Casimir bounds for Cr₁₀ as a 10-site fragment of the face-centred cubic lattice

All 10 sites are Cr³⁺ (s = 3/2). H = Σ J Sᵢ·Sⱼ over 19 bonds (model values, cm⁻¹):
J = 4 on 1–2, 1–5, 2–3, 2–5, 2–6, 3–5, 3–6, 3–7, 4–7, 5–6, 5–7, 5–8, 5–9, 5–10, 6–9, 6–10, 7–10, 8–9, 9–10
Bound E₀, the lowest of its 1,048,576 energies, by splitting H into solvable pieces.

Bounds are rounded outwards (lower ones down, upper ones up). Gaps, the slack and its shares come from the printed numbers.

If H is a sum of pieces, E₀ is at least the sum of their lowest eigenvalues. S(A) sums the spins on the sites A, so S(A)² = Σ s(s+1) + 2Σ Sᵢ·Sⱼ. Two such spins of sizes a and b, coupled to c (written a ⊗ b → c), have S(A)·S(B) = [c(c+1) − a(a+1) − b(b+1)]/2. Images are under (1 8)(2 9)(3 10).

Minimizing each bond, E₀ ≥ −19×4×(3/2)×(3/2 + 1) = −285. That would need S₅·S(1,2,3,6…10) = −8×3.75 = −30, below its minimum −19.5.

A star is a site with some of its neighbours. A linear program shares the couplings among stars:
  4 S₅·S(1,2,3,7,8,9,10) ≥ −4×(3/2)×(21/2 + 1) = −69
  4 S₆·S(2,3,5,9,10) ≥ −4×(3/2)×(15/2 + 1) = −51
  4 S₇·S(3,4,10) ≥ −4×(3/2)×(9/2 + 1) = −33
  4 S₂·S(1,3) ≥ −4×(3/2)×(3 + 1) = −24; likewise S₉·S(8,10)
So E₀ ≥ −69 − 51 − 33 − 2×24 = −201. No weights do better: ⟨Sᵢ·Sⱼ⟩ = −3.75 on 1–2, 4–7, 8–9; −2.25 on 1–5, 2–3, 2–5, 2–6, 3–7, 5–6, 5–7, 5–8, 5–9, 6–9, 7–10, 9–10; −3 on 3–5, 3–6, 5–10, 6–10 obeys all such inequalities at this energy. But it makes S(2,3,5,6)² = 15 + 2×(−4×2.25 − 2×3) = −15, below its minimum 0.

Adding triangles and tetrahedra:
  S(2,3,5,6)² ≥ 0; likewise S(5,6,9,10)²
  2 S₁·S(2,5) ≥ −2×(3/2)×(3 + 1) = −12; likewise S₈·S(5,9)
  S(1,2,5)² ≥ (1/2)×(3/2) = 0.75; likewise S(5,8,9)²
  S(2,3,6)² ≥ (1/2)×(3/2) = 0.75; likewise S(6,9,10)²
  S(3,5,7)² ≥ (1/2)×(3/2) = 0.75; likewise S(5,7,10)²
  2 S₇·S(3,4) ≥ −2×(3/2)×(3 + 1) = −12; likewise S₇·S(4,10)
Pairs in several pieces get their full J: 2×2 = 4 on 1–2, 1–5, 2–3, 2–5, 2–6, 3–5, 3–6, 3–7, 4–7, 5–6, 5–7 (and pairs equivalent by symmetry). Subtract the squares' s(s+1) terms, 26×3.75 = 97.5. So E₀ ≥ −2×12 + 2×0.75 + 2×0.75 + 2×0.75 − 2×12 − 97.5 = −141. Bicliques such as S(5,6)·S(2,3,9,10) gain nothing.

S(A)², S(B)² and S(A)·S(B) commute, so mixed pieces are solvable too, bonded or not:
  4 S₂·S(1,3,5,6) + S(1,3,5,6)² is least at 3/2 ⊗ 3 → 3/2: 4×(−6) + 12 = −12 [2 images]
  4 S₇·S(3,4,5,10) + (5/8) S(3,4,5,10)² is least at 3/2 ⊗ 4 → 5/2: 4×(−15/2) + (5/8)×20 = −35/2
  −(5/4) S₄·S(3,5,10) + (3/8) S(3,5,10)² is least at 3/2 ⊗ 5/2 → 4: −(5/4)×(15/4) + (3/8)×(35/4) = −45/32
  −2 S₁·S(3,6) + S(3,6)² is least at 3/2 ⊗ 1 → 5/2: −2×(3/2) + 2 = −1 [2 images]
  2 S₁·S₅ ≥ −2×(3/2)×(3/2 + 1) = −15/2; likewise S₅·S₈
  −2 S₃·S₁₀ ≥ −2×(3/2)×(3/2) = −9/2
Pairs in several pieces get their full J: 2 − 2 = 0 on 1–3, 1–6; 2×2 = 4 on 1–5, 3–6, 5–6; 5/4 − 5/4 = 0 on 3–4, 4–5; 2 + 5/4 + 3/4 = 4 on 3–5; 5/4 + 3/4 − 2 = 0 on 3–10 (and pairs equivalent by symmetry). Subtract the squares' s(s+1) terms, (125/8)×(15/4) = 1875/32. So E₀ ≥ −2×12 − 35/2 − 45/32 − 2×1 − 2×15/2 − 9/2 − 1875/32 = −123.

Any state's mean energy bounds E₀ from above. A collinear state with 2, 5, 7, 9 down frustrates 2–5, 3–6, 5–7, 5–9, 6–10 and gives −14×9 + 5×9 = −81. In a coupled state Sᵢ acts as gᵢS(A) (projection theorem), with g = 1 at first. Joining A to B adds the energy K times the product S(A)·S(B), where K = Σ J gᵢgⱼ over the bonds between them:
  Align S(3,4,10) to 9/2: g = 1/3.
  Align S(5,9) to 3: g = 1/2, inner bonds 4×2.25 = 9.
  S(3,4,10) with S₇, 9/2 ⊗ 3/2 → 3: product (12 − 24.75 − 3.75)/2 = −8.25, K = 3×4×(1/3) = 4, energy −33; g scales by (24.75 − 8.25)/12 = 11/8 and −3/8.
  S(3,4,7,10) with S₆, 3 ⊗ 3/2 → 7/2: product (15.75 − 12 − 3.75)/2 = 0, K = 2×4×(11/24) = 11/3, energy 0; g scales by (12 + 0)/15.75 = 16/21 and 5/21.
  S₁ with S(3,4,6,7,10), 3/2 ⊗ 7/2 → 5: product (30 − 3.75 − 15.75)/2 = 5.25, K = 0, energy 0; g scales by (3.75 + 5.25)/30 = 3/10 and 7/10.
  S(1,3,4,6,7,10) with S₂, 5 ⊗ 3/2 → 7/2: product (15.75 − 30 − 3.75)/2 = −9, K = 4×(3/10) + 4×(11/45) + 4×(1/6) = 128/45, energy −25.6; g scales by (30 − 9)/15.75 = 4/3 and −1/3.
  S(1,2,3,4,6,7,10) with S₈, 7/2 ⊗ 3/2 → 5: product (30 − 15.75 − 3.75)/2 = 5.25, K = 0, energy 0; g scales by (15.75 + 5.25)/30 = 7/10 and 3/10.
  S(1,2,3,4,6,7,8,10) with S(5,9), 5 ⊗ 3 → 2: product (6 − 30 − 12)/2 = −18, K = 4×(7/25)×(1/2) + 4×(−7/30)×(1/2) + 3×4×(154/675)×(1/2) + 2×4×(7/45)×(1/2) + 4×(−14/75)×(1/2) + 2×4×(3/10)×(1/2) = 131/45, energy −52.4.
So E₀ ≤ 9 − 33 − 25.6 − 52.4 = −102, with S = 2.

method | certified E₀ | relative gap to −109.69
19 bonds | ≥ −285.00 | 160%
+ 330 stars | ≥ −201.00 | 83%
+ 14 triangles and tetrahedra | ≥ −141.00 | 29%
+ 31 bicliques | ≥ −141.00 | 29%
9 pieces as above | ≥ −123.00 | 12%
best mixed pieces found (0.8 s) | ≥ −117.31 | 6.9%
SDP, ⟨O†O⟩ ≥ 0 for O linear in the spins (27 moments, <0.1 s) | ≥ −142.39 | 30%
SDP, O quadratic (576 moments, 0.3 s) | ≥ −111.90 | 2.0%
collinear | ≤ −81.00 | 26%
coupled | ≤ −102.00 | 7.0%
matrix-product state (80 multiplets kept, S = 2, 1 s) | ≤ −109.69 | 0

Uncertified ⟨Sᵢ·Sⱼ⟩, averaged over images, in the matrix-product state (coupled state in brackets): −2.91 (−2.70) on 1–2, −2.58 (−2.61) on 1–5, −2.01 (−2.13) on 2–3, 1.94 (2.18) on 2–5, −1.78 (−1.45) on 2–6, −1.43 (−2.05) on 3–5, −0.34 (0.00) on 3–6, −2.27 (−2.75) on 3–7, −3.00 (−2.75) on 4–7, −1.84 (−1.40) on 5–6, 0.19 (1.68) on 5–7. The last split's slack, −109.69 + 123 = 13.31, divides among its pieces by how far their means in that state (from unrounded correlations) exceed their minima:
piece | mean | minimum | share with images
2 S₁·S₅ | −5.15 | −7.5 | 35%
−2 S₁·S(3,6) + S(3,6)² | 0.86 | −1 | 28%
4 S₂·S(1,3,5,6) + S(1,3,5,6)² | −10.47 | −12 | 23%
4 S₇·S(3,4,5,10) + 0.625 S(3,4,5,10)² | −16.65 | −17.5 | 6%
−2 S₃·S₁₀ | −3.98 | −4.5 | 4%
−1.25 S₄·S(3,5,10) + 0.375 S(3,5,10)² | −0.92 | −45/32 | 4%